Cutting planes from counting electrons and coupling spins: 6 electrons in 6 orbitals of 1-azabutadiene with its C1–C2 bond stretched to 3.35 Å

1-azabutadiene (C₃H₅N, SMILES C=CC=N, with its heavy atoms numbered from the left), with its C1–C2 bond stretched from 1.33 to 3.35 Å. It lies in the xy plane. Bond lengths in Å: C1–H5 1.08. We keep 6 electrons in 6 localized RHF/6-31G orbitals, and freeze the other 24. Filled in the mean field: 1 = σ(C1–H5), 2 = sp(C1), 3 = pz(C2). Empty: 4 = pz(C1), 5 = p(C2), 6 = σ*(C1–H5).

H = Σ h_pq E_pq + ½ Σ (pq|rs)(E_pq E_rs − δ_qr E_ps), where E_pq = a_p†a_q + b_p†b_q, and a and b annihilate up and down electrons. Our bounds are for this finite model, defined by these rounded integrals, with h_pq = h_qp, (pq|rs) = (qp|rs) = (rs|pq) and all others zero. Repulsion integrals under 2 were replaced by their mean field. All energies are in millihartree.
h11 = −2559, h22 = −2254, h33 = −1483, h44 = −2157, h55 = −1559, h66 = −1645, h12 = −147, h15 = −1, h16 = −211, h25 = −72, h26 = −46, h34 = −14, h56 = −9
(11|11) = 699, (11|22) = 429, (11|33) = 134, (11|44) = 498, (11|55) = 156, (11|66) = 641, (22|22) = 625, (22|33) = 179, (22|44) = 526, (22|55) = 218, (22|66) = 435, (33|33) = 507, (33|44) = 149, (33|55) = 493, (33|66) = 135, (44|44) = 608, (44|55) = 177, (44|66) = 485, (55|55) = 617, (55|66) = 157, (66|66) = 637
(12|12) = 23, (14|14) = 44, (16|16) = 158, (24|24) = 61, (25|25) = 15, (26|26) = 30, (35|35) = 27, (46|46) = 28
(11|12) = 11, (11|15) = −9, (11|25) = 42, (11|26) = 40, (11|34) = 6, (22|12) = 28, (22|16) = 104, (22|25) = 58, (22|26) = −8, (22|34) = 6, (22|56) = −3, (33|12) = 3, (33|15) = 7, (33|16) = 11, (33|25) = −34, (33|26) = −5, (33|34) = −9, (44|12) = 20, (44|15) = −4, (44|16) = 117, (44|25) = 52, (44|26) = 3, (44|34) = 8, (44|56) = −4, (55|12) = 4, (55|15) = 9, (55|16) = 16, (55|25) = −44, (55|26) = −6, (55|34) = −8, (55|56) = −2, (66|12) = 5, (66|15) = −8, (66|16) = −18, (66|25) = 42, (66|26) = 31, (66|34) = 6
(12|15) = 4, (12|16) = 17, (12|25) = 3, (12|26) = 18, (12|56) = 3, (14|24) = 28, (14|45) = 3, (14|46) = 31, (15|26) = 2, (16|25) = 14, (16|26) = −13, (16|34) = 2, (16|56) = −4, (23|24) = 2, (23|35) = −3, (24|45) = 8, (24|46) = 18, (25|34) = 2, (26|56) = 5, (45|46) = 2

How far can a lower bound on the energy E of the lowest singlet be raised by linear inequalities that can be derived by hand, with no new matrix conditions? The variational 2-RDM (two-electron reduced density matrix) lower bound, or bootstrap, is a semidefinite program. Its unknowns are the one- and two-body moments (expectation values), and it minimizes ⟨H⟩ under conditions that the true state meets. The moments that it finds, the minimizer, need not be those of any state. They can be taken real, and averaged over spin rotations and the changes of orbitals' signs that leave H unchanged. We start with the sum rules ⟨N⟩ = 6, ⟨E_pq N⟩ = 6⟨E_pq⟩ and ⟨S²⟩ = 0, and with ⟨O†O⟩ ≥ 0 for every O that removes two electrons (the P condition), adds two (Q) or moves one (G). At each step we try several further conditions, and keep the cheapest that gains at least three quarters as much as the best.

For orbital 1, say, α1 = a1†a1, β1 = b1†b1, n1 = E11, q1 = n1 − 1, S1 is its spin, and s1 and d1 project on single and double occupation. A configuration lists the number of electrons in each orbital. The upper bound comes from a trial state, here the lowest singlet eigenvector, at −7915.804. Its main configurations, with their weights rounded down, are 211110 84.9%, 221100 9.0%, 121110 3.5%, 011112 0.67%, 222000 0.60%, 111111 0.33%. Numbers are computed in floating point unless they are called proved. Proved bounds are rounded outwards. Unproved energies and gains can be off by 1 in their last digit, as we round them so that they add up. Working uses the printed numbers, an expectation value given without working uses the unrounded moments, and a 0 may be a small number rounded.

Step 1. P, Q and G give −7922.533, which leaves a gap of 6.729. We show a few of the moments, rounded, in units of 10⁻⁴. We mostly pick ones that differ a lot from the trial state's, or that a test below depends on.
moment | meaning | trial state | minimizer
d6 | σ*(C1–H5) doubly occupied | 77 | 118
q2q3 | excess electrons in sp(C1) times excess electrons in pz(C2) | 60 | 638
q3q5 | excess electrons in pz(C2) times excess electrons in p(C2) | −63 | −675
S2·S3 | spin correlation of sp(C1) and pz(C2) | −4154 | −2969
S4·S5 | spin correlation of pz(C1) and p(C2) | −4298 | −2964
S4·S6 | spin correlation of pz(C1) and σ*(C1–H5) | −25 | −34
E52 | an electron from sp(C1) to p(C2) | −2905 | −3343
Against the trial state, the minimizer changes the terms of H that move no electrons by +6.57. Among the others, it saves most on moving an electron from sp(C1) to p(C2) (−3.42), then an electron from σ(C1–H5) to σ*(C1–H5) (−2.95), then a pair from σ(C1–H5) to σ*(C1–H5) (−2.71).

To find the numbered tests, we scan thousands of simple inequalities at the minimizer, and pick a few that it breaks, favouring short ones with a large estimated gain.

(1) The spin of pz(C1) can couple to σ*(C1–H5) only while that holds one electron, and S4·S6 is −¾ in a singlet and ¼ in a triplet. So S4·S6 ≥ −¾ s6.
⟨¾ s6 + S4·S6⟩ = ¾(11) + (−34) = −25.75, which is impossible. The trial state gives 11.5. Mixing in 25.75/37.25 ≈ 69% of the trial state would repair it, so alone it can close at most that much of the gap.

(2) An orbital that is empty or doubly occupied acts as a spin ½ (Anderson's pseudospin), which adding a pair flips. W = ¼[(n2 − 1)(n3 − 1) + (E23² + E32²)] is a product of the pseudospins of sp(C1) and pz(C2). It is ¼ or −¾ if neither is singly occupied, and otherwise 0. So W ≤ ¼(1 − s3).
⟨¼(1 − s3) − W⟩ = ⟨¼ − ¼ s3 − ¼ q2q3 − ½ E32²⟩ = 2500 − ¼(9533) − ¼(638) − ½(57) ≈ −71, which is impossible. The trial state gives 5.5.

(3) X = α3 + β3 + α5 − 1 takes integer values, so X(X − 1) ≥ 0.
⟨½X(X − 1)⟩ = ⟨1 − α3 − β3 − α5 + α3β3 + α3α5 + β3α5⟩ = 10000 − 5219 − 5219 − 4235 + 453 + 2742 + 1375 = −103, which is impossible. The trial state gives 11.2.

A triangle inequality says that the probabilities of an occupation pattern on three spin orbitals and of its opposite have a nonnegative sum.
A condition's cost is its number of Lagrange multipliers: one for an equation or inequality, and r(r + 1)/2 for each spin block with r rows, which makes 2034 for P, Q and G. Its gain is the rise in the bound when we add it and solve again.
condition | cost | gain
(1) alone | 1 | 0.148
(2) alone | 1 | 0.236
(3) alone | 1 | 0.676
(1) for every choice of orbitals | 30 | 0.197
(2) for every choice of orbitals | 30 | 0.295
(3) for every choice of orbitals | 30 | 0.699
all triangle inequalities | 440 | 0.884
We keep (3) alone, and the gap falls to 6.053.

Step 2.
moment | meaning | trial state | minimizer
S1·S5 | spin correlation of σ(C1–H5) and p(C2) | −212 | −325
S2·S3 | spin correlation of sp(C1) and pz(C2) | −4154 | −3016
S2·S5 | spin correlation of sp(C1) and p(C2) | −4459 | −5271
S4·S5 | spin correlation of pz(C1) and p(C2) | −4298 | −3014
E52 | an electron from sp(C1) to p(C2) | −2905 | −3352

(4) The spin of sp(C1) can't pair fully with pz(C2) and p(C2) at once. They have spin j ≤ 1, and its product with a spin ½ is at least −(j + 1)/2. So S2·(S3 + S5) ≥ −s2.
⟨s2 + S2·S3 + S2·S5⟩ = 8245 + (−3016) + (−5271) = −42, which is impossible. The trial state gives 12.1. So alone it can close at most 42/54.1 ≈ 78% of the gap.

(5) W = S1·S5 − S1·S4 vanishes unless σ(C1–H5) has an unpaired electron. If only orbital 5 has one too, W ≥ −¾, and if only 4 has, W ≥ −¼. If both have, W is 0 in the quartet and ±½√3 in the doublets. So, rounding down, W ≥ −⅞ s1.
⟨⅞ s1 + S1·S5 − S1·S4⟩ = ⅞(359) + (−325) − 89 ≈ −100, which is impossible. The trial state gives 56. So alone it can close at most 100/156 ≈ 64% of the gap.

condition | cost | gain
(4) alone | 1 | 0.069
(5) alone | 1 | 0.104
(4) and (5) | 2 | 0.146
(2) for every choice of orbitals | 30 | 0.002
(4) for every choice of orbitals | 60 | 0.154
(5) for every choice of orbitals | 120 | 0.300
all triangle inequalities | 440 | 0.208
The last addition has cut the gain of (2) for every choice of orbitals from 0.295 to 0.002. We keep (5) for every choice of orbitals, and the gap falls to 5.753.

Step 3.
moment | meaning | trial state | minimizer
s2 | sp(C1) singly occupied | 8625 | 8249
S2·S3 | spin correlation of sp(C1) and pz(C2) | −4154 | −3109
S2·S5 | spin correlation of sp(C1) and p(C2) | −4459 | −5148
S4·S5 | spin correlation of pz(C1) and p(C2) | −4298 | −3218
E52 | an electron from sp(C1) to p(C2) | −2905 | −3311

(6) W = 3 S2·S5 − 5 S2·S4 vanishes unless sp(C1) has an unpaired electron. If only orbital 5 has one too, W ≥ −9/4, and if only 4 has, W ≥ −5/4. If both have, W is −½ in the quartet and −3 or 4 in the doublets. So W ≥ −3 s2.
⟨3 s2 + 3 S2·S5 − 5 S2·S4⟩ = 3(8249) + 3(−5148) − 5(2070) = −1047, which is impossible. The trial state gives 1792. So alone it can close at most 1047/2839 ≈ 37% of the gap.

(7) The spin of pz(C1) can couple to sp(C1) only while that holds one electron. So S2·S4 ≤ ¼ s2.
⟨¼ s2 − S2·S4⟩ = ¼(8249) − 2070 = −7.75, which is impossible. The trial state gives 14.9. So alone it can close at most 7.75/22.65 ≈ 34% of the gap.

condition | cost | gain
(6) alone | 1 | 0.075
(7) alone | 1 | 0.011
(6) and (7) | 2 | 0.077
(7) for every choice of orbitals | 30 | 0.012
(4) for every choice of orbitals | 60 | 0.005
(6) for every choice of orbitals | 120 | 0.095
all triangle inequalities | 440 | 0.016
We keep (6) alone, and the gap falls to 5.678.

One more scan finds no promising inequality that differs much from the earlier tests, so we stop.

Erdahl's T1 condition is ⟨O†O + OO†⟩ ≥ 0 for any sum O of products of three annihilators. The three-body terms cancel. T2 is like T1, but for products of a creator followed by two annihilators. T2′ extends T2 by letting each of its two squares add its own single annihilators, on any of the same orbitals, to O.
These three additions cost 122, and close 16% of the gap. Leaving out each addition in turn would lose 0.750, 0.306 and 0.075. For comparison, P, Q and G would leave 0.843 with all of T1 at a cost of 2695, or 0.152 with all of T2′ at a cost of 30201. On top of all of T2′, our inequalities would add next to nothing.

For the conditions that we kept, the Lagrange multipliers write H as a constant plus terms with nonnegative expectation values (a sum-of-squares certificate, too long to print). Rounding them and the trial state, checking in exact arithmetic and rounding the result outwards proves −7921.482 ≤ E ≤ −7915.803.
Evaluating the certificate in the trial state shows where the remaining gap is, rounded so as to add up: 0.657 in P, 0.577 in Q, 3.802 in G, 0.157 in (3), 0.310 in (5) for every choice of orbitals and 0.175 in (6).